Relaxation rate of a birth–death process with inflow

A count n = 0, 1, 2, … rises by one at rate b(n) = 8 (inflow) and falls by one at rate d(n) = 3n + 3 min(n, 4) (decay + service). Bound the generator's gap Δ, with no cut-off on n.

Bounds are rounded outwards (lower ones down, upper ones up), and the constant B in Hardy's inequality is rounded up. Percentages come from the printed bounds.

For any observable f, the differences f(n+1) − f(n) decay under a tridiagonal matrix whose row n is −d(n), a(n) = b(n) + d(n+1), −b(n+1). Constants drop out, so its lowest level is Δ. A positive trial vector with successive ratios v(n) gives Chen's Barta-type bound Δ ≥ inf κ(n), κ = a(n) − d(n)/v(n−1) − b(n+1)v(n).
With v = 1, κ = 3 for n ≥ 4, and runs 6, 6, 6, 6, 3, 3, 3, …. Its least value is at n = 4, so Δ ≥ 3.
With v = 8/7, κ = (21n + 188)/56 for n ≥ 4, and runs 34/7, 157/28, 89/14, 199/28, 34/7, 293/56, …. Its least value is at n = 0, so Δ ≥ 34/7.

From π(n+1)/π(n) = b(n)/d(n+1), the equilibrium π runs 0.263, 0.351, 0.234, 0.104, 0.035, 0.010, 0.0027, …, with median 1. Hardy's inequality gives Δ ≥ 1/(4B), where B is the largest product of a tail's probability and the resistance Σ1/(πb) between it and the median. From the unrounded π, the largest on each side are 1/b(0) = 1/8 for n = 0 and 0.386 × 0.356 for n ≥ 2. So Δ ≥ 1/(4 × 0.138) ≥ 1.81.

To force κ ≥ x, take p(n) = b(n+1)v(n) from the pivots p(n) = a(n) − x − b(n)d(n)/p(n−1):
n | b | d | a | p at x = 5.7, rounded down | at 5.9, up
0 | 8 | 0 | 14 | 8.3 | 8.1
1 | 8 | 6 | 20 | 8.51 | 8.18
2 | 8 | 12 | 26 | 9.01 | 8.37
3 | 8 | 18 | 32 | 10.3 | 8.9
4 | 8 | 24 | 35 | – | 7.53
5 | 8 | 27 | 38 | – | 3.42
6 | 8 | 30 | 41 | – | −35
As p(3) ≥ (5/4)b(4), continue with v = 5/4. Then κ(4 + j) − 5.7 ≥ 0.6j + 0.1 ≥ 0, so Δ ≥ 5.7. The pivot −35 shows that a finite block has a level at or below 5.9, so Δ ≤ 5.9.

The same two tests, with x optimized:
pivots kept | tail v | Δ ≥ | Δ ≤ | width over the best upper bound | seconds
2 | 7/6 | 5.09 | 9.46 | 75% | 0.01
3 | 11/9 | 5.45 | 7.47 | 35% | 0.02
5 | 6/5 | 5.780 | 6.14 | 6.2% | 0.02
7 | 8/7 | 5.7938 | 5.845 | 0.88% | 0.01
9 | 10/9 | 5.79492 | 5.7996 | 0.081% | 0.02
10 | 11/10 | 5.79498 | 5.7962 | 0.021% | 0.02
12 | 11/10 | 5.79499 | 5.79506 | 0.0012% | 0.02

So 5.79499 ≤ Δ ≤ 5.79506, a width of 0.0012% of the upper bound. Hardy reaches 31% of that bound, and v = 8/7 reaches 84%. The test function n has ⟨b⟩/Var n ≈ 8.00/1.37, about 1.01 times that bound (uncertified).